The first gap of a non-separable two-dimensional optical lattice, without searching the zone

An atom in the infinite continuum has H = −(∂x² + ∂y²) + V, of period 2π in each coordinate, with

V = −C₁ − 1.5 C₂ − 0.6 C₃ − C₄ − 1.5 C₅
C₁ = cos x
C₂ = cos y
C₃ = cos 2x
C₄ = cos 2x cos y
C₅ = cos x cos 2y

All quantities are dimensionless, and Eₙ(k) is the nth Bloch level. Bound Δ = min E₂(k) − max E₁(k).

Bounds are rounded outwards (lower ones down, upper ones up). Percentages and bounds on Δ come from the printed numbers.

First compare with separable potentials. For factors in [−1, 1], a product falls short of 1 by at most the sum of their shortfalls, and is at most the mean of their squares. Both bounds are exact at the origin:

−1 + cos 2x + cos y ≤ C₄ ≤ 1/2 + (1/4) cos 4x + (1/4) cos 2y
−1 + cos x + cos 2y ≤ C₅ ≤ 1/2 + (1/4) cos 2x + (1/4) cos 4y
V ≥ V₋ = −1.25 − cos x − 0.975 cos 2x − 0.25 cos 4x − 1.5 cos y − 0.25 cos 2y − 0.375 cos 4y
V ≤ V₊ = 2.5 − 2.5 cos x − 1.6 cos 2x − 2.5 cos y − 1.5 cos 2y

Their bands are sums of one-dimensional bands, whose edges are periodic or antiperiodic levels. Leaving out the constants:

axis | V₋: band 1 starts above | V₋: band 2 starts above | V₊: band 1 ends below
x | −0.681 | 0.703 | −2.205
y | −0.794 | 0.718 | −2.150

So E₁ ≤ 2.5 − 2.205 − 2.15 = −1.855 and, exciting along x, E₂ ≥ −1.25 + 0.703 − 0.794 = −1.341. That proves Δ ≥ 0.514.

Next put walls at x, y = ±π. Every Bloch state is allowed by free (Neumann) walls, and every state within hard (Dirichlet) walls obeys any Bloch condition. So at all k, E₂ is at least the second free level N₂, and E₁ at most the first hard level D₁. The box's states separate by parity. Term by term, V ≥ v = −(1×1 + 1.5×1 + 0.6×1 + 1×1 + 1.5×1) = −5.6.

The factor cosⁿ(x/2) vanishes on the walls, and has ⟨−∂x²⟩ = n²/(8n − 4) and ⟨cos hx⟩ = n!²/[(n − h)!(n + h)!]. The product with n = 6 and 6 has kinetic energy 9/11 + 9/11, and ⟨C₁⟩ = 6/7, ⟨C₂⟩ = 6/7, ⟨C₃⟩ = 15/28, ⟨C₄⟩ = 45/98 and ⟨C₅⟩ = 45/98. So D₁ ≤ −1.975, which with the bound from V₋ gives Δ ≥ 0.634.

N₂ is the least of the second all-even free level and the other parities' lowest ones.

In large bases of sines and cosines, Ritz's method and a Schur complement, with V ≥ −5.6 on the omitted functions, give:

walls | first function | its energy | lowest level | second level
free | 1 | 0 | [−2.048, −2.047] | [0.278, 0.279]
free | sin(y/2) | 1 | [0.318, 0.319] | –
free | sin(x/2) | 0.75 | [0.05314, 0.05315] | –
free | sin(x/2) sin(y/2) | 1.75 | [0.996, 0.997] | –
hard | cos(x/2) cos(y/2) | −0.75 | [−2.04192, −2.04191] | –

So N₂ ≥ 0.05314, from the sin(x/2) level, D₁ ≤ −2.04191, and Δ ≥ 2.09505. Conversely, E₂ ≤ 0.05315 at k = (1/2, 0) and E₁ ≥ −2.04192 at (1/2, 1/2), so Δ ≤ 2.09507. Reflected in the walls, a box's states are Bloch states, and here the walls lose nothing within the precision. Smaller bases, with at least one function for each level, fall short of that upper bound on Δ as follows.

kinetic energy up to | free functions | N₂ ≥ | D₁ ≤ | Δ ≥ | relative shortfall | time
1 | 6 | −4.58 | −0.74 | −3.84 | 283% | 10 ms
2.5 | 13 | −2.70 | −1.58 | −1.12 | 153% | 42 ms
5 | 22 | −0.39 | −1.77 | 1.38 | 34% | 8 ms
10 | 39 | 0.038 | −2.008 | 2.046 | 2.3% | 13 ms
20 | 71 | 0.0529 | −2.0403 | 2.0932 | 0.089% | 12 ms
40 | 139 | 0.05314 | −2.04191 | 2.09505 | 0.00095% | 17 ms

Moving one pair of walls to 0 and 2π gives N₂ ≥ −2.044 and D₁ ≤ 0.074 for x; N₂ ≥ −2.046 and D₁ ≤ 0.375 for y. Each of these fails to separate the bands.